Energy bounds for the spin-½ Heisenberg chain with bronze-mean bonds

An infinite chain has spins Sₙ of length ½ (ħ = 1). A bond of type A adds −0.5 Sₙ·Sₙ₊₁ to H, and one of type B adds Sₙ·Sₙ₊₁. The letters are those of the infinite word that A → AAAB, B → A generates. Bound the ground-state energy per site, e.

Bounds are rounded outwards (lower ones down, upper ones up). Gaps come from the printed bounds.

The word begins AAABAAABAAABAAAABAAABAAA. The letter counts transform by [[3, 1], [1, 0]], with leading eigenvalue (3 + √13)/2, so A and B have frequencies (1 + √13)/6 and (5 − √13)/6. Counting longer words in the substituted ones gives theirs likewise. Share each term equally among the windows of three spins that hold it. H is the sum of the windows' operators, so e is at least the mean of their lowest levels.

bonds | frequency | operator | lowest level
AA | (−2 + √13)/3 | −0.25 S₁·S₂ − 0.25 S₂·S₃ | −0.125
AB | (5 − √13)/6 | −0.25 S₁·S₂ + 0.5 S₂·S₃ | −(1 + 2√7)/16 ≈ −0.3932
BA | (5 − √13)/6 | 0.5 S₁·S₂ − 0.25 S₂·S₃ | −(1 + 2√7)/16 ≈ −0.3932

So e ≥ −0.2497.

On four spins equal shares give −0.2457. Shares may depend on the word, if they still add up along the chain. These optimized and rounded ones do better:

bonds | frequency | operator | lowest level
AAA | (−3 + √13)/2 | −0.5 S₂·S₃ | −0.125
AAB | (5 − √13)/6 | −0.25 S₂·S₃ + 0.25 S₃·S₄ | −√3/8 ≈ −0.2165
ABA | (5 − √13)/6 | −0.25 S₁·S₂ + 0.5 S₂·S₃ − 0.25 S₃·S₄ | −√3/4 ≈ −0.4330
BAA | (5 − √13)/6 | 0.25 S₁·S₂ − 0.25 S₂·S₃ | −√3/8 ≈ −0.2165

So e ≥ −0.2392.

On five spins equal shares give −0.2424. These optimized and rounded ones do better:

bonds | frequency | operator | lowest level
AAAA | (−7 + 2√13)/3 | −0.25 S₂·S₃ − 0.25 S₃·S₄ | −0.125
AAAB | (5 − √13)/6 | 0 | 0
AABA | (5 − √13)/6 | −0.25 S₁·S₂ − 0.25 S₂·S₃ + 0.5 S₃·S₄ − 0.25 S₄·S₅ | −0.4883
ABAA | (5 − √13)/6 | −0.25 S₁·S₂ + 0.5 S₂·S₃ − 0.25 S₃·S₄ − 0.25 S₄·S₅ | −0.4883
BAAA | (5 − √13)/6 | 0 | 0

So e ≥ −0.2358.

From above, cut the chain into blocks in symmetrized ground states, so that cut bonds average to zero. For example, open blocks have ground energies −0.125 for A, −0.750 for B, −0.375 for AAA, −0.908 for AAB and −0.866 for ABA. Optimized cuts give e ≤ −0.203 for blocks of up to 2 spins, −0.217 for 4, −0.222 for 6, −0.2260 for 8, −0.2274 for 10, −0.2283 for 12 and −0.2289 for 14. With up to six, the main blocks are AABAA (28% of the spins), BAAAB (28%) and AAAB (18%). After 6 substitutions A and B become blocks of 1549 and 469 spins that tile the chain with the frequencies of A and B. On them, matrix-product states of bond dimension 16 have energies of at most −361.15 and −108.77, so the mean energy over the mean length gives e ≤ −0.2330.

In the optimized lower bounds below, each window may pass to the next any operator on their common spins, which can beat the shares printed above. A gap is the distance to −0.2330, as a fraction of |e| ≈ 0.2330.

spins | words | equal shares | gap | optimized | gap | time
3 | 3 | −0.2497 | 7.2% | −0.2497 | 7.2% | 0.08 s
4 | 4 | −0.2457 | 5.5% | −0.2392 | 2.7% | 0.1 s
5 | 5 | −0.2424 | 4.0% | −0.2357 | 1.2% | 0.3 s
6 | 6 | −0.2406 | 3.3% | −0.2355 | 1.1% | 0.5 s
7 | 7 | −0.2396 | 2.8% | −0.2352 | 0.94% | 0.8 s
8 | 8 | −0.2391 | 2.6% | −0.2351 | 0.90% | 3 s

Hence −0.2351 ≤ e ≤ −0.2330. The lower bound comes from the optimized windows of eight spins in this table, by a separate certificate that is not printed.